Two-electron density-matrix bounds for NSiS, (11e, 8o)

The model geometry is linear, with these bond lengths in Å: Si–N 1.64; Si–S 1.93. H is the Coulomb Hamiltonian of 11 electrons in the 8 natural orbitals of a ²B₁ CASSCF/def2-SVP solution, with 13 inner orbitals (9 a₁, 2 b₁, 2 b₂) kept full. This finite model is defined by its integrals in double precision, and its lower bounds say nothing about the continuum.

Orbitals (C2v labels; main atomic weights):
1 (a₁): σ(Si–N, Si–S); S 3p 35%, Si 3s 22%, N 2s 22%
2 (a₁): σ on N; N 2s 56%, N 2p 29%
3 (b₂): π(Si–S); S 3p 81%, Si 3p 18%
4 (b₁): π(Si–S); S 3p 70%, Si 3p 27%
5 (b₂): π(Si–N); N 2p 72%, Si 3p 20%
6 (b₁): mixed π; N 2p 80%, S 3p 10%
7 (b₂): π*(Si–N, Si–S); Si 3p 58%, N 2p 27%
8 (b₁): π*(Si–N, Si–S); Si 3p 63%, S 3p 19%

The determinant Φ with occupations |22222100⟩ and unpaired spins up lies at −740.5453 hartree. E is H's lowest doublet eigenvalue, in millihartree (mEh) from there, and −E will be called the correlation energy. How closely does each positivity condition bound E, and what does it forbid?

Energy bounds are rounded outwards (lower ones down, upper ones up). The gaps and percentages that follow come from the printed numbers, and are rounded down where marked ≥.

⟨H⟩ is linear in the one- and two-electron density matrices (the moments), so its minimum under conditions that every state obeys is a lower bound, here certified in interval arithmetic. The minimizing moments are called the optimum. With annihilators a, occupations n = a†a and their total N, ⟨B†B⟩ ≥ 0 for any linear combination B of monomials aa (D), a†a† (Q) or a†a (G). For aaa (T1) or a†aa (T2), the three-electron terms cancel in ⟨B†B + BB†⟩ ≥ 0. With S_z = S = 1/2, the sum rules are ⟨X(N↑ − 6)⟩ = ⟨X(N↓ − 5)⟩ = ⟨XS₊⟩ = 0 for X = 1 or a†a. They fix 15 ↑↑, 30 ↑↓ and 10 ↓↓ electron pairs, and 1, 6 and 3 hole pairs. The 840 distinct moments fill blocks of these sizes.
operators | A₁ | A₂ | B₁ | B₂
D, Q, ΔS_z = 0 | 22 | 18 | 12 | 12
D, Q, ΔS_z = ±1 | 7 | 9 | 6 | 6
G, ΔS_z = 0 | 44 | 36 | 24 | 24
G, ΔS_z = ±1 | 22 | 18 | 12 | 12
T1, ΔS_z = ±1/2 | 50 | 54 | 60 | 60
T1, ΔS_z = ±3/2 | 12 | 18 | 13 | 13
T2, ΔS_z = ±1/2 | 166 | 162 | 204 | 204
T2, ΔS_z = ±3/2 | 50 | 54 | 60 | 60

H couples Φ by V = 126 mEh to a function with occupations |22220120⟩ that lies Δ = 697 above it, so those two alone reach about Δ/2 − √(V² + Δ²/4) = −22. Full CI (258 ²B₁ functions) gives a state Ψ with the leading weights |22222100⟩ 0.928, |22220120⟩ 0.023, |22221011⟩ 0.011, |22202102⟩ 0.0077, |22212101⟩ 0.0060, |22112111⟩ 0.0045 and occupations 1.997, 1.994, 1.991, 1.962, 1.931, 0.996, 0.079, 0.050. Another doublet lies only about 9.6 mEh higher, so an optimum may resemble a mixture of states more than Ψ. Ψ proves E ≤ −57.494 and is numerically exact, so a lower bound's gap to that is its own slack. Among cheaper upper bounds, CISD (56 functions) gives −53.1, CISDT (155 functions) gives −56.71 and CISDTQ (239 functions) gives −57.492, with excitations counted by orbital occupations.

In the ladder, Pauli caps each spin orbital at one electron. An eigenvalue is the least value of a condition's mean square over B with coefficients of norm 1, and the last column has those below −10⁻⁵ of the next two conditions, at each optimum.
conditions | E ≥ | gap | gap over −E | seconds | eigenvalues
D | −9319 | 9261.506 | 16109% | 0.3 | Q −4.5, G −25
D+Pauli | −7757 | 7699.506 | 13392% | 0.4 | Q −1.0, G −8.5
DQ | −393 | 335.506 | 584% | 0.3 | G −1.1, T1 −0.39
DG | −94.9 | 37.406 | 65% | 0.5 | Q −0.072, T1 −0.060
DQG | −69.10 | 11.606 | 20% | 0.5 | T1 −0.018, T2 −0.029
DQG+T1 | −64.45 | 6.956 | 12% | 0.9 | T2 −0.014
DQG+T2 | −57.797 | 0.303 | 0.53% | 6.3 | –
DQG+T1+T2 | −57.797 | 0.303 | 0.53% | 6.8 | –

D alone lets orbital 2 [σ on N] hold 4.58 electrons, and Pauli closes 17% of the D gap.

The D+Pauli optimum violates Q, for example on orbitals 2 [σ on N] and 6 [mixed π]. For B = a†₂↑a†₆↑, B†B = (1−n₂↑)(1−n₆↑) = 1 − n₂↑ − n₆↑ + n₂↑n₆↑ has the rounded mean 0.000 in Ψ, but −0.949 in that optimum. In all, Q closes 96% of the D+Pauli gap. Imposing this inequality alone gives E ≥ −7713, or 0.6% of the gain from Q. All of Q on these 2 orbitals gives E ≥ −7618, or 1.9% of that gain.

The DQ optimum violates G, for example on orbitals 7, 8 [π*(Si–N, Si–S)]. For B = a†₈↓a₇↓, B†B = n₇↓(1−n₈↓) = n₇↓ − n₇↓n₈↓ has the mean 0.037 in Ψ, but −0.124 in that optimum. In all, G closes 97% of the DQ gap. Imposing this inequality alone gains next to nothing. All of G on these 2 orbitals gains next to nothing.

The DG optimum violates Q, for example on orbital 3 [π(Si–S)]. For B = a†₃↑a†₃↓, B†B = (1−n₃↑)(1−n₃↓) = 1 − n₃↑ − n₃↓ + n₃↑n₃↓ has the mean 0.001 in Ψ, but −0.010 in that optimum. In all, Q closes 69% of the DG gap. Imposing this inequality alone gives E ≥ −94.7, or 0.8% of the gain from Q.

The DQG optimum violates T1, for example on orbitals 4 [π(Si–S)], 6 [mixed π] and 8 [π*(Si–N, Si–S)]. For B = a₈↓a₆↓a₄↓ (braces are anticommutators), {B†, B} = n₄↓n₆↓n₈↓ + (1−n₄↓)(1−n₆↓)(1−n₈↓) = 1 − n₄↓ − n₆↓ − n₈↓ + n₄↓n₆↓ + n₄↓n₈↓ + n₆↓n₈↓ has the rounded mean 0.000 in Ψ, but −0.016 in that optimum. In all, T1 closes 40% of the DQG gap. Imposing this inequality alone gives E ≥ −68.77, or 7.1% of the gain from T1. All of T1 on these 3 orbitals gives E ≥ −68.40, or 15% of that gain.

The DQG optimum violates T2, for example on orbitals 6 [mixed π] and 7, 8 [π*(Si–N, Si–S)]. For B = a†₇↑a₈↓a₆↓, {B†, B} = n₆↓(1−n₇↑)n₈↓ + (1−n₆↓)n₇↑(1−n₈↓) = n₇↑ − n₆↓n₇↑ + n₆↓n₈↓ − n₇↑n₈↓ has the mean 0.032 in Ψ, but −0.009 in that optimum. In all, T2 closes 97% of the DQG gap. Imposing this inequality alone gives E ≥ −69.02, or 0.7% of the gain from T2. All of T2 on these 3 orbitals gives E ≥ −68.88, or 1.9% of that gain.

The DQG+T1 optimum violates T2, for example on orbitals 5 [π(Si–N)], 6 [mixed π] and 7, 8 [π*(Si–N, Si–S)]. Take B₁ = a†₆↑a₅↓a₅↑ and B₂ = a†₈↑a₇↓a₅↑.
rounded mean of | Ψ | DQG+T1
{B₁†, B₁} = n₅↑n₅↓(1−n₆↑) + (1−n₅↑)(1−n₅↓)n₆↑ = n₆↑ + n₅↑n₅↓ − n₅↑n₆↑ − n₅↓n₆↑ | 0.0282 | 0.0302
{B₂†, B₂} = n₅↑n₇↓(1−n₈↑) + (1−n₅↑)(1−n₇↓)n₈↑ | 0.0097 | 0.0026
{B₁†, B₂} = [n₅↑ + (1−n₅↑)]a†₅↓a†₈↑a₇↓a₆↑ = a†₅↓a†₈↑a₇↓a₆↑ | −0.0118 | −0.0128
In the last column the cross term's size exceeds the Cauchy–Schwarz limit √(0.0302×0.0026) = 0.0089. For B = B₁ + 2B₂, ⟨B†B + BB†⟩ = 0.0302 + 4×0.0026 − 4×0.0128 = −0.0106, against 0.0198 in Ψ. In all, T2 closes 96% of the DQG+T1 gap. Imposing this 2×2 block alone gives E ≥ −64.41, or 0.6% of the gain from T2. All of T2 on these 4 orbitals gives E ≥ −63.88, or 8.6% of that gain.

The optima's moments, here and above, are uncertified. In this selection, n with no arrow counts both spins, and S is an orbital's spin.
rounded mean of | Ψ | DQG+T1+T2 | DQG+T1 | DQG | DQ
n₁ | 1.997 | 1.997 | 1.995 | 1.996 | 1.982
n₂ | 1.994 | 1.993 | 1.990 | 1.991 | 1.593
n₃ | 1.991 | 1.991 | 1.969 | 1.961 | 1.731
n₄ | 1.962 | 1.961 | 1.948 | 1.953 | 1.699
n₅ | 1.931 | 1.924 | 1.761 | 1.641 | 1.484
n₆ | 0.996 | 1.002 | 1.182 | 1.281 | 1.367
n₇ | 0.079 | 0.080 | 0.082 | 0.086 | 0.546
n₈ | 0.050 | 0.051 | 0.074 | 0.092 | 0.597
a†₇↑a†₇↓a₅↓a₅↑ | −0.149 | −0.149 | −0.131 | −0.127 | −0.303
a†₈↑a†₈↓a₄↓a₄↑ | −0.088 | −0.089 | −0.090 | −0.092 | −0.045
a†₇↑a†₇↓a₂↓a₂↑ | −0.028 | −0.029 | −0.044 | −0.043 | −0.062
S₅·S₇ | −0.009 | −0.008 | −0.009 | −0.007 | −0.019
S₃·S₇ | −0.005 | −0.005 | −0.004 | −0.004 | −0.014

So −57.797 ≤ E ≤ −57.494. CISD provably holds at least 53.1/69.10 ≥ 76.8% of the correlation energy by DQG, and 53.1/57.797 ≥ 91.8% by DQG+T1+T2.